Lower bounds from smaller clusters, for charges (−1, +2, +2, −1, −1) of masses (5, 2, 1, 1, 1) in a plane

Five point charges move in a continuous plane, with H = Σ pᵢ²/2mᵢ + Σᵢ<ⱼ qᵢqⱼ/rᵢⱼ and ħ = 1. Particles 1 to 5 have charges −1, +2, +2, −1, −1 and masses 5, 2, 1, 1, 1. E is the bottom of the spectrum, at zero total momentum, with identical particles symmetric in space. Labels such as 12 name groups of particles. Bound E by splitting H.

Bounds are rounded outwards (lower ones down, upper ones up). Gaps, and percentages of them, come from the printed numbers.

If H is split into pieces, E is at least the sum of their ground energies. An attraction −g/r with kinetic energy νk²/2, where the momentum k is conjugate to the separation, has the ground energy −2g²/ν. An isolated pair has ν = 1/mᵢ + 1/mⱼ:
attracting pairs | g | ν | energy alone
12 | 2 | 0.7 | −80/7
13 | 2 | 1.2 | −20/3
24, 25 | 2 | 1.5 | −16/3
34, 35 | 2 | 2 | −4

Drop the repulsions (14, 15, 23, 45) and divide each particle's kinetic energy equally among its attractions. Rounded down, the pairs get ν₁₂ = 4/15; ν₁₃ = 13/30; ν₂₄ = ν₂₅ = 2/3; ν₃₄ = ν₃₅ = 5/6, so E ≥ −2[4/(4/15) + 4/(13/30) + 2 × 4/(2/3) + 2 × 4/(5/6)] ≥ −91.662. Better, particle 1 gives 0.68 to 12 and 0.32 to 13; 2 gives 0.96 to 12, 0.02 to 24 and 0.02 to 25; 3 gives 0.55 to 13, 0.23 to 34 and 0.22 to 35; 4 gives 0.61 to 24 and 0.39 to 34; 5 gives 0.61 to 25 and 0.39 to 35. Then ν₁₂ = 0.616; ν₁₃ = 0.614; ν₂₄ = ν₂₅ = ν₃₄ = 0.62; ν₃₅ = 0.61, and E ≥ −2[4/0.616 + 4/0.614 + 3 × 4/0.62 + 4/0.61] ≥ −77.841.

At zero total momentum p₁ can be eliminated, and any combination Σcₙpₙ with cⱼ − cᵢ = 1 (and c₁ = 0) is conjugate to the separation of i and j. A semidefinite program picks
k₁₂ = p₂ + 0.288p₃ + 0.473p₄ + 0.473p₅, ν₁₂ = 0.591
k₁₃ = 0.158p₂ + p₃ + 0.329p₄ + 0.329p₅, ν₁₃ = 0.799
k₂₄ = −0.207p₂ + 0.123p₃ + 0.793p₄ + 0.013p₅, ν₂₄ = 0.943
k₂₅ = −0.207p₂ + 0.123p₃ + 0.013p₄ + 0.793p₅, ν₂₅ = 0.943
k₃₄ = 0.059p₂ − 0.393p₃ + 0.607p₄ − 0.03p₅, ν₃₄ = 1.044
k₃₅ = 0.059p₂ − 0.393p₃ − 0.03p₄ + 0.607p₅, ν₃₅ = 1.044
To three decimals, Σνk² is 0.699p₂² + 1.199p₃² + 1.197p₄² + 1.197p₅² + 0.4p₂·p₃ + 0.399p₂·p₄ + 0.399p₂·p₅ + 0.4p₃·p₄ + 0.4p₃·p₅ + 0.4p₄·p₅, and twice the kinetic energy is 0.7p₂² + 1.2p₃² + 1.2p₄² + 1.2p₅² + 0.4p₂·p₃ + 0.4p₂·p₄ + 0.4p₂·p₅ + 0.4p₃·p₄ + 0.4p₃·p₅ + 0.4p₄·p₅. Unrounded, the latter minus the former is positive semidefinite. So E ≥ −2[4/0.591 + 4/0.799 + 2 × 4/0.943 + 2 × 4/1.044] ≥ −55.842.

A triple can also keep part of a repulsion. Each takes a positive part of the kinetic form, which fixes its three ν (rounded here, with their shares of the isolated values; the rest of each is spent in triples that lack that pair). Its energy is at least inf (hφ)/φ for its Hamiltonian h and any φ > 0 (Barta). Here log φ is a polynomial of 255 terms in compactified distances, and Bernstein expansions verify the infimum. With optimized shares:
123: potential −1.1/r₁₂ − 1.62/r₁₃ + 1.64/r₂₃, with ν₁₂ = 0.3473 (50%), ν₁₃ = 0.7209 (60%), ν₂₃ = 0.4424 (29%). Its pair 13 alone would have −7.281, and the triple is above −7.4031.
124 (and likewise 125): potential −0.45/r₁₂ − 0.86/r₂₄ + 0.75/r₁₄, with ν₁₂ = 0.1637 (23%), ν₂₄ = 0.5001 (33%), ν₁₄ = 0.1454 (12%). Its pair 24 alone would have −2.958, and the triple is above −3.0067.
245: potential −0.2/r₂₄ − 0.2/r₂₅ + 0.27/r₄₅, with ν₂₄ = 0.1134 (7.6%), ν₂₅ = 0.1134 (7.6%), ν₄₅ = 0.0243 (1.2%). Its pair 24 alone would have −0.7055, and the triple is above −0.7144.
134 (and likewise 135): potential −0.19/r₁₃ − 0.28/r₃₄ + 0.25/r₁₄, with ν₁₃ = 0.1168 (9.7%), ν₃₄ = 0.2164 (11%), ν₁₄ = 0.0268 (2.2%). Its pair 34 alone would have −0.7246, and the triple is above −0.8181.
345: potential −0.56/r₃₄ − 0.56/r₃₅ + 0.73/r₄₅, with ν₃₄ = 0.3883 (19%), ν₃₅ = 0.3883 (19%), ν₄₅ = 0.0514 (2.6%). Its pair 34 alone would have −1.615, and the triple is above −1.6976.
234 (and likewise 235): potential −0.94/r₂₄ − 1.16/r₃₄ + 1.18/r₂₃, with ν₂₄ = 0.6829 (46%), ν₃₄ = 0.9096 (45%), ν₂₃ = 0.0595 (4.0%). Its pair 34 alone would have −2.959, and the triple is above −3.3254.
So E ≥ −7.4031 − 2 × 3.0067 − 0.7144 − 2 × 0.8181 − 1.6976 − 2 × 3.3254 ≥ −24.116.

From above, 300 correlated Gaussians give E ≤ −18.618, in ball arithmetic. Relative to that energy:
pieces | E ≥ | gap | seconds
pairs, equal shares | −91.662 | 392% | –
pairs, tuned shares | −77.841 | 318% | –
pairs, mixed momenta | −55.842 | 200% | 0.03
triples | −24.116 | 30% | 310
Thus −24.116 ≤ E ≤ −18.618, from the row for triples. Triples close 85% of the gap that pairs leave.

The rest is uncertified. The triples' own trial energies add up to −23.772, so up to about 6.3% of their gap comes from bounding them, and the rest from the splitting. With the repulsions dropped, the best triples would give about −53.4. In the Gaussian state the repulsion is 5.64 (14, 15), 8.04 (23) and 2.20 (45), or 43% of the pairs' gap of 37.224. Each triple's mean in that state exceeds its bound. The last column is the loss, relative to |E|, of the best splitting without that triple and its copies.
triple | mean | excess, over all copies | loss without it
123 | −6.5447 | 0.8584 | 19%
124 (×2) | −2.4551 | 1.1032 | 13%
245 | −0.3123 | 0.4021 | under 0.5%
134 (×2) | −0.3057 | 1.0248 | 1.7%
345 | −0.9780 | 0.7196 | 2.4%
234 (×2) | −2.6310 | 1.3888 | 33%

The relaxations' optimal ⟨1/r⟩, beside the Gaussian state's:
pairs | coupling | pairs' optimum | triples' optimum | Gaussians
12 | −2 | 13.5 | 8.0 | 10.4
13 | −2 | 10.0 | 5.5 | 2.75
14, 15 | +1 | dropped | 2.1 | 2.82
23 | +4 | dropped | 1.9 | 2.01
24, 25 | −2 | 8.48 | 4.5 | 3.33
34, 35 | −2 | 7.66 | 3.9 | 3.41
45 | +1 | dropped | 1.4 | 2.20